Ising model on the triangular lattice, with J₁, J₂, J₃, J₄, J₅ and J₇

The infinite triangular lattice consists of the integer points (x, y), with metric R² = x² + xy + y². Each site has a spin σ = ±1, and H = Σ J σᵢσⱼ, counting each pair once, with couplings labelled by symmetry class.

class | R² | example | pairs per site
1 | 1 | (0,0) to (1,0) | 3
2 | 3 | (0,0) to (1,1) | 3
3 | 4 | (0,0) to (2,0) | 3
4 | 7 | (0,0) to (2,1) | 6
5 | 9 | (0,0) to (3,0) | 3
7 | 13 | (0,0) to (3,1) | 6

Bound the ground-state energy per site, E₀, for (J₁, J₂, J₃, J₄, J₅, J₇) = (−10, −5, 6, 2, 1, 3), (−12, −2, 2, −3, 2, 4), (4, 2, 1, −1, 1, 1) and (−20, 11, 10, 13, −3, 7).

With spatial averages C = ⟨σᵢσⱼ⟩, the energy per site is E = 3J₁C₁ + 3J₂C₂ + 3J₃C₃ + 6J₄C₄ + 3J₅C₅ + 6J₇C₇. An inequality that holds in every state of a small cluster can be averaged over all the cluster's symmetry images. That makes it a linear constraint on these moments in any configuration, periodic or not. Below, a, b, c, … are the values on a cluster's sites, in order, and brackets give the classes of their pairs. Each step adds a constraint that the last optimum violates, and minimizes E again. The steps were picked from a wider search, with the final certificate known.

For (−10, −5, 6, 2, 1, 3), E = −30C₁ − 15C₂ + 18C₃ + 12C₄ + 3C₅ + 18C₇. Term by term, E ≥ −96 at the moments (C₁, C₂, C₃, C₄, C₅, C₇) = (1, 1, −1, −1, −1, −1).
On the straight row a (0,0), b (1,0), c (2,0) [ab, bc in class 1; ac in 3], ⟨(a−b+c)²⟩ = 3 − 4C₁ + 2C₃ ≥ 1, as the sum is odd, so L₁ = 1 − 2C₁ + C₃ ≥ 0. It was −2 at the last optimum; now linear programming gives E ≥ −66 at (0, 1, −1, −1, −1, −1).
On the triangle a (0,0), b (1,0), c (2,1) [ab in 1; bc in 2; ac in 4], (a−b+c)² ≥ 1 gives L₂ = 1 − C₁ − C₂ + C₄ ≥ 0. It was −1; now E ≥ −54 at (0, 1, −1, 0, −1, −1).
On (1,−3), (−3,0), (0,1) [all pairs in class 7], (a+b+c)² ≥ 1 gives L₃ = 1 + 3C₇ ≥ 0. It was −2; now E ≥ −42 at (0, 1, −1, 0, −1, −1/3).
On (0,0), (2,0), (0,2) [all pairs in class 3], (a+b+c)² ≥ 1 gives L₄ = 1 + 3C₃ ≥ 0. It was −2; now E ≥ −36 at (1/3, 1, −1/3, 1/3, −1, −1/3).
On (0,0), (3,0), (1,1) [ac, bc in 2; ab in 5], (a+b−c)² ≥ 1 gives L₅ = 1 − 2C₂ + C₅ ≥ 0. It was −2; now E ≥ −33 at (1/3, 0, −1/3, −2/3, −1, −1/3).
On (0,0), (3,0), (0,3) [all pairs in class 5], (a+b+c)² ≥ 1 gives L₆ = 1 + 3C₅ ≥ 0. It was −2; now E ≥ −32 at (1/3, 1/3, −1/3, −1/3, −1/3, −1/3).
On a (0,0), b (1,0), c (2,0), d (0,1), e (0,2) [ab, ad, bc, bd, de in 1; be, cd in 2; ac, ae, ce in 3], ⟨(a−b+c−d+e)²⟩ = 5 − 6C₁ − 4C₂ + 6C₃ ≥ 1, so L₇ = 2 − 3C₁ − 2C₂ + 3C₃ ≥ 0. It was −2/3; now E ≥ −31 at (1/3, 0, −1/3, −2/3, −1/3, −1/3).
On (3,0), (0,1), (1,3) [all pairs in class 4], (a+b+c)² ≥ 1 gives L₈ = 1 + 3C₄ ≥ 0. It was −1; now E ≥ −146/5 at (7/15, 1/5, −1/15, −1/3, −1/3, −1/3).
The certificate is E + 146/5 = (27/5)L₁ + (33/5)L₂ + 6L₃ + L₆ + (21/5)L₇ + (9/5)L₈, in which no term is negative. From above, a search of periodic cells suggests σ = −1 only where x − y ≡ 0, 1, 2, 3, 4 mod 10 (10-site cell). Per cell 8 of 30, 12 of 30, 16 of 30, 40 of 60, 20 of 30 and 40 of 60 pairs are antiparallel, which matches the optimum, so E₀ = −146/5.
Relative to the ordering energy (a uniformly random configuration’s energy minus this one’s), 146/5, the gap went 229%, 126%, 85%, 44%, 23%, 13%, 9.6%, 6.2%, 0, and dropping one constraint reopens it to 16% (L₁), 16% (L₂), 41% (L₃), 2.7% (L₆), 9.6% (L₇) or 6.2% (L₈). For general couplings the multipliers are (9J₂ − 9J₁ − 3J₃)/5 on L₁, (−6J₁ − 9J₂ − 12J₃)/5 on L₂, 2J₇ on L₃, J₅ on L₆, (3J₁ − 3J₂ + 6J₃)/5 on L₇ and (2J₁ + 3J₂ + 4J₃ + 10J₄)/5 on L₈. Varying J₄ alone, the proof holds for J₄ ≥ 11/10.

For (−12, −2, 2, −3, 2, 4), E = −36C₁ − 6C₂ + 6C₃ − 18C₄ + 6C₅ + 24C₇. With L₁ to L₈, E ≥ −60 at (1, 1/3, 1, 1, −1/3, −1/3).
On (0,0), (1,0), (3,1) [ab in 1; bc in 4; ac in 7], (a−b+c)² ≥ 1 gives L₉ = 1 − C₁ − C₄ + C₇ ≥ 0. It was −4/3; now E ≥ −34 at (2/3, 1/3, 1/3, 0, −1/3, −1/3).
On (0,0), (1,0), (3,0) [ab in 1; bc in 3; ac in 5], (a−b+c)² ≥ 1 gives L₁₀ = 1 − C₁ − C₃ + C₅ ≥ 0. It was −1/3; now E ≥ −100/3 at (5/9, 1/3, 1/9, 1/9, −1/3, −1/3).
On a (0,0), b (3,0), c (0,1), d (2,1), e (0,2) [ac, bd, ce in 1; de in 2; ae, cd in 3; ad, bc, be in 4; ab in 5], ⟨(a+b−c−d+e)²⟩ = 5 − 6C₁ − 2C₂ + 4C₃ − 2C₄ + 2C₅ ≥ 1, so L₁₁ = 2 − 3C₁ − C₂ + 2C₃ − C₄ + C₅ ≥ 0. It was −2/9; now E ≥ −232/7 at (13/21, 3/7, 5/21, 1/21, −1/7, −1/3).
The certificate is E + 232/7 = (12/7)L₁ + (16/7)L₃ + (18/7)L₇ + (120/7)L₉ + (36/7)L₁₀ + (6/7)L₁₁. Take σ = −1 only where x − y ≡ 0, 1, 2, 3, 4, 5, 6 mod 14 (14-site cell). Per cell 8 of 42, 12 of 42, 16 of 42, 40 of 84, 24 of 42 and 56 of 84 pairs are antiparallel, which matches the optimum, so E₀ = −232/7.
Relative to the ordering energy, 232/7, the gap went 81%, 2.6%, 0.57%, 0, and dropping one constraint reopens it to 4.6% (L₁), 6.2% (L₃), 69% (L₉), 2.6% (L₁₀) or 0.57% (L₁₁). Dropping just L₇ costs nothing. As C₄ = 1/21 + (3/7)L₁ + (5/21)L₃ + (1/7)L₇ − (5/7)L₉ + (2/7)L₁₀ − (2/7)L₁₁, any configuration within ε of E₀ has 1/21 − (1/3)ε ≤ C₄ ≤ 1/21 + (1/4)ε.

For (4, 2, 1, −1, 1, 1), E = 12C₁ + 6C₂ + 3C₃ − 6C₄ + 3C₅ + 6C₇. With L₁ to L₁₁, E ≥ −28 at (−1, −1, −1/3, 1, −1/3, −1/3).
On (0,0), (1,0), (0,1) [all pairs in class 1], (a+b+c)² ≥ 1 gives L₁₂ = 1 + 3C₁ ≥ 0. It was −2; now E ≥ −20 at (−1/3, −1, −1/3, 1, −1/3, −1/3).
On (0,0), (2,1), (1,2) [bc in 1; ab, ac in 4], (b+c−a)² ≥ 1 gives L₁₃ = 1 + C₁ − 2C₄ ≥ 0. It was −4/3; now E ≥ −16 at (−1/3, −1, −1/3, 1/3, −1/3, −1/3).
On (2,0), (0,1), (1,2) [all pairs in class 2], (a+b+c)² ≥ 1 gives L₁₄ = 1 + 3C₂ ≥ 0. It was −2; now E ≥ −12 at (−1/3, −1/3, −1/3, 1/3, −1/3, −1/3).
On the centred hexagon a (1,0), b (2,0), c (0,1), d (1,1), e (2,1), f (0,2), g (1,2) [ab, ac, ad, bd, be, cd, cf, de, df, dg, eg, fg in 1; ae, af, bc, bg, cg, ef in 2; ag, bf, ce in 3], ⟨(a+b+c+d+e+f+g)²⟩ = 7 + 24C₁ + 12C₂ + 6C₃ ≥ 1, so L₁₅ = 1 + 4C₁ + 2C₂ + C₃ ≥ 0. It was −4/3; now E ≥ −9 at (0, −1/3, −1/3, 1/2, −1/3, −1/3).
On a (0,−1), b (1,−1), c (2,−1), d (3,−1), e (−1,0), f (0,0), g (2,0), k (3,0), l (−1,1), m (2,1), o (−1,2), p (0,2), r (1,2), s (−1,3), t (0,3), add these lines, whose means follow the arrows:
  −(af + dg + ef + gk + ps + pt) → −6C₁
  al + be + ck + dm + ot + rs → 6C₂
  ac + bd + eo + kr + ls + mt → 6C₃
  −(ag + bp + cp + df + ep + fm + fr + fs + gl + go + gt + kp) → −12C₄
  −(ap + dp + eg + fk + ft + gs) → −6C₅
  3(ak + as + de + dt + et + ks) + ar + bt + cs + do + em + kl → 24C₇
Over 2¹⁵ states the least sum is −12, so L₁₆ = 2 − C₁ + C₂ + C₃ − 2C₄ − C₅ + 4C₇ ≥ 0. It was −2/3; now E ≥ −26/3 at (−1/9, −1/3, 1/9, 4/9, −1/3, −1/3).
On a (0,−1), b (1,−1), c (2,−1), d (3,−1), e (−1,0), f (0,0), g (1,0), k (2,0), l (3,0), m (−1,1), o (0,1), p (1,1), r (2,1), s (−1,2), t (0,2), u (1,2), v (−1,3), w (0,3), add:
  4(ab + cd + em + go + gp + lr + op + sv + uw) + 3(fg + fo + gk + kp + ot + pt) + 2(ae + bf + bg + cg + ck + dl + fm + kr + mo + os + pr + pu + st + tu + vw) + af + dk + ef + kl + tv + tw − 2(bc + ms + ru) → 84C₁
  4(am + be + bo + cl + cp + dr + gm + gr + ou + ps + sw + uv) + 3(ag + dg + eo + lp + ov + pw) + 2(fp + gt + ko) + bk + cf + fs + ku + mt + rt → 78C₂
  3(ao + dp + eg + gl + ow + pv) + ac + bd + bp + co + es + fk + ft + gs + gu + kt + lu + mp + mv + or + rw → 33C₃
  −2(br + bs + cm + cu + mu + rs) − 3(as + bl + ce + du + mw + rv) → −30C₄
  4(bu + cs + mr) + at + dt + ek + fl + fw + kv → 18C₅
  5(al + av + de + dw + ew + lv) + 4(au + bw + cv + ds + er + lm) → 54C₇
Over 2¹⁸ states the least sum is −63, so L₁₇ = 21 + 28C₁ + 26C₂ + 11C₃ − 10C₄ + 6C₅ + 18C₇ ≥ 0. It was −2; now E ≥ −128/15 at (−7/45, −1/15, −11/45, 19/45, −1/3, −1/3).
The certificate is E + 128/15 = (56/45)L₃ + (43/45)L₆ + (12/5)L₁₃ + 2L₁₅ + (4/15)L₁₆ + (1/15)L₁₇. Take σ = −1 only where 11x − y ≡ 0, 1, 3, 5, 7, 9, 10, 12, 14, 17, 19, 21, 23, 26, 28 mod 30 (30-site cell). Per cell 52 of 90, 48 of 90, 56 of 90, 52 of 180, 60 of 90 and 120 of 180 pairs are antiparallel, which matches the optimum, so E₀ = −128/15.
Relative to the ordering energy, 128/15, the gap went 228%, 134%, 88%, 41%, 5.5%, 1.6%, 0, and dropping one constraint reopens it to 10% (L₃), 17% (L₆), 32% (L₁₃), 8.2% (L₁₅), 0.22% (L₁₆) or 1.6% (L₁₇). The simpler choice of σ = −1 only where 4x − y ≡ 0, 1, 3, 5, 7, 10, 12, 14, 16 mod 18 (18-site cell) has moments (−5/27, 1/27, −1/3, 11/27, −1/3, −1/3), so the certificate's nonzero terms are L₁₆ = 2/27 and L₁₇ = 28/27, and it lies (4/15)·(2/27) + (1/15)·(28/27) = 4/45 above the lower bound.

For (−20, 11, 10, 13, −3, 7), E = −60C₁ + 33C₂ + 30C₃ + 78C₄ − 9C₅ + 42C₇. With L₁ to L₁₇, E ≥ −90 at (1, −1/3, 1, −1/3, 1, −1/3).
On (0,0), (3,0), (0,1) [ac in 1; bc in 4; ab in 5], (b+c−a)² ≥ 1 gives L₁₈ = 1 − C₁ + C₄ − C₅ ≥ 0. It was −4/3; now E ≥ −84 at (1/3, −1/3, −1/3, −1/3, 1/3, −1/3).
On a (2,−2), b (0,−1), c (2,−1), d (3,−1), e (0,0), f (1,0), g (3,0), k (−1,1), l (1,1), m (2,1), o (−1,2), p (0,2), r (2,2), s (0,3), add:
  −(ac + be + mr + ps) − 2(cd + dg + ek + gm + ko + op) → −16C₁
  2(ab + cg + df + dm + eo + fk + gl + kp + lo + rs) + ad + bk + gr + os − 2(ce + mp) → 20C₂
  ae + bc + ms + pr − 2(cm + ep) → 0, in class 3
  3(ck + de + gp + mo) + 2(ag + al + bl + bo + cp + dr + em + fr + fs + ks) → 32C₄
  am + bp + cr + es − (ak + bd + gs + or) − 2(co + dp + eg + km) → −8C₅
  3(ao + bg + ds + kr) + 2(do + gk) → 16C₇
Over 2¹⁴ states the least sum is −20, so L₁₉ = 5 − 4C₁ + 5C₂ + 8C₄ − 2C₅ + 4C₇ ≥ 0. It was −8/3; now E ≥ −346/5 at (1/3, −1/15, −1/3, −1/3, −1/3, −1/3).
On a (2,−1), b (3,−1), c (0,0), d (1,0), e (3,0), f (4,0), g (0,1), k (3,1), l (−1,2), m (3,2), o (−1,3), p (0,3), r (1,3), s (2,3), t (0,4), add:
  −(ad + be + gl + km + op + rs) − 2(dg + ek + pr) → −12C₁
  ac + ae + bd + bf + cl + fm + go + ks + lp + mr + ot + st → 12C₂
  2(ag + bk + dl + em + or + ps) → 12C₃
  2(dk + dp + eg + er + gr + kp) + af + bc + co + fs + lt + mt → 18C₄
  −2(dr + ep + gk) → −6C₅
  2(ar + bp + ck + cr + ds + dt + eo + et + fg + fp + gm + kl) + am + ao + bl + bs + ls + mo → 30C₇
Over 2¹⁵ states the least sum is −18, so L₂₀ = 3 − 2C₁ + 2C₂ + 2C₃ + 3C₄ − C₅ + 5C₇ ≥ 0. It was −4/5; now E ≥ −1114/17 at (1/3, −13/51, −1/3, −1/3, −1/3, −5/51).
On a (1,−1), b (2,−1), c (3,−1), d (0,0), e (1,0), f (2,0), g (3,0), k (−1,1), l (0,1), m (2,1), o (3,1), p (−1,2), r (0,2), s (1,2), t (2,2), u (−1,3), v (0,3), w (1,3), add:
  −4(ab + ad + bc + cg + dk + go + kp + ot + pu + tw + uv + vw) → −48C₁
  7(bd + bg + dp + gt + pv + tv) + 3(af + al + ce + cm + ek + fo + kr + lu + mw + os + rw + su) → 78C₂
  6(ac + ak + co + ku + ow + uw) → 36C₃
  5(ag + ap + bk + bo + cd + ct + du + gw + kv + ov + pw + tu) + 3(am + ar + br + bs + cl + cs + dm + ds + eo + et + eu + ev + fk + fp + fv + fw + gl + gr + ks + lt + lw + mp + mu + or) → 132C₄
  7(at + av + bu + bw + cp + cv + do + dw + gk + gu + kt + op) → 84C₇
Over 2¹⁸ states the least sum is −86, so L₂₁ = 43 − 24C₁ + 39C₂ + 18C₃ + 66C₄ + 42C₇ ≥ 0. It was −120/17; now E ≥ −190/3 at (5/9, 1/9, 1/9, −1/3, −1/3, −1/3).
The certificate is E + 190/3 = (86/5)L₁ + (1/45)L₆ + (124/15)L₈ + (41/15)L₁₉ + (18/5)L₂₀ + (14/45)L₂₁. Take σ = −1 only where y ≡ 0, 1, 2 mod 6 (6-site cell). Per cell 4 of 18, 8 of 18, 8 of 18, 24 of 36, 12 of 18 and 24 of 36 pairs are antiparallel, which matches the optimum, so E₀ = −190/3.
Relative to the ordering energy, 190/3, the gap went 42%, 33%, 9.3%, 3.5%, 0, and dropping one constraint reopens it to 6.0% (L₁), 4.1% (L₈), 5.8% (L₁₉), 2.9% (L₂₀) or 3.5% (L₂₁). Dropping just L₆ costs nothing. The simpler choice of σ = −1 only where y ≡ 0, 1 mod 4 (4-site cell) has moments (1/3, −1/3, −1/3, −1/3, 1/3, 1/3), so the certificate's nonzero terms are L₆ = 2, L₂₀ = 4/3 and L₂₁ = 8, and it lies (1/45)·2 + (18/5)·(4/3) + (14/45)·8 = 22/3 above the lower bound.

The searches whose results were kept took 4 s.